O(2) quantum rotors on the honeycomb lattice

Each site of the infinite honeycomb lattice has a unit vector n with 2 components, whose squared angular momentum L² has levels l². A site has 3 neighbours.
H = ½ Σ L_i² − Σ_⟨ij⟩ n_i·n_j.
Bound the ground-state energy per site, e.

Bounds are rounded outwards (lower ones down, upper ones up). Gaps come from the printed bounds.

Write the coupling as −(3/2)n·γn, where the matrix γ has 1/3 on bonds. Then −1 ≤ γ ≤ 1, and dropping L² gives e ≥ −3/2. Next give each bond the share |γ_ij| of its ends' kinetic energy. Its ground state is rotation invariant, and there it is |γ_ij| times the pendulum L² − 3 cos θ, with cos θ = n_i·n_j, which is tridiagonal on the zonal harmonics C_l, since cos θ C_l = ½(C_(l+1) + C_|l−1|). Its off-diagonal entries are negative, so putting any positive numbers in place of the C_l bounds it by the least ratio of a row's value to its C_l. Successive ratios C_l/C_(l−1) = 0.614, 0.267, 0.141, 0.0918, 1, 1, … give at least −1.844. The shares add up to ½ per site, so e ≥ −0.922.

Completing a square gives L_i² ≥ div F_i − F_i² for any tangent field F_i. For a matrix B = b(γ), let F_i be the part of (Bn)_i tangent to the sphere, and s = n_i·(Bn)_i. Then L_i² ≥ B_ii − s + s² − (Bn)_i², and s² − s ≥ −1/4. What is left of H is a quadratic form in unit vectors, which its extreme eigenvalue bounds, so
e ≥ ½ tr b − 1/8 − ½ max(b² + 3γ),
with the trace taken per site and the maximum over −1 ≤ γ ≤ 1. Closed walks give tr γ² = 3/3² = 1/3, tr γ⁴ = 15/3⁴ and tr γ⁶ = 93/3⁶, while tr γ = tr γ³ = tr γ⁵ = 0.
b = 1.36 − 1.1γ has tr b = 1.36 and b² + 3γ = 1.8496 + 0.008γ + 1.21γ² ≤ 3.068, so e ≥ −0.979.
b = 1.7 − 1.07γ − 0.47γ² has tr b ≈ 1.54333 and b² + 3γ = 2.89 − 0.638γ − 0.4531γ² + 1.0058γ³ + 0.2209γ⁴ ≤ 3.026, so e ≥ −0.867.
b = 1.735 − 0.865γ − 0.457γ² − 0.308γ³ has tr b ≈ 1.58267 and b² + 3γ = 3.010225 − 0.00155γ − 0.837565γ² − 0.27815γ³ + 0.741689γ⁴ + 0.281512γ⁵ + 0.094864γ⁶ ≤ 3.0111, so e ≥ −0.840.
The spherical model's b = √(3 − 3γ) has tr b ≥ 1.6356 by Gauss quadrature, so e ≥ −0.808, which is the spin-wave energy less 1/8.

From above, independent rotors with |ψ|² = exp(κ cos θ) have ⟨cos θ⟩ = m(κ) = I₁(κ)/I₀(κ) and energy (1/8)κm − (3/2)m². At κ = 3.6, m = 0.8462 and e ≤ −0.693. If |ψ|² is the distribution of the directions of correlated Gaussian vectors, the bound is only −0.436.

The table collects the lower bounds, by the degree of b. Gaps to −0.693 are relative to the best trial state's |e|, 0.693.
method | e ≥ | gap | seconds
single bonds | −0.922 | 33% | –
degree 1 | −0.979 | 41% | 0.005
degree 2 | −0.867 | 25% | 0.006
degree 3 | −0.840 | 21% | 0.01
degree 5 | −0.817 | 18% | 0.02
degree 8 | −0.811 | 17% | 0.07
square root | −0.808 | 17% | 0.07
So −0.808 ≤ e ≤ −0.693. Second-order perturbation theory gives −(3/2 × 1)/2 ≈ −0.750, which isn't excluded. Spin waves give −3/2 + 1/2 × 1.636 ≈ −0.68, above a trial state.

With N components, the coupling scaled as N(N − 1), and the better lower bound's gap relative to the size of the upper bound:
N | factor | e ≥ (bonds) | e ≥ (square root) | e ≤ | state | gap
3 | 3 | −2.640 | −2.167 | −1.887 | product | 15%
5 | 10 | −8.51 | −6.66 | −5.84 | product | 14%
9 | 36 | −29.97 | −22.75 | −20.14 | Gaussian | 13%
16 | 120 | −98.76 | −73.75 | −68.95 | Gaussian | 7.0%
32 | 496 | −405.45 | −299.50 | −289.66 | Gaussian | 3.4%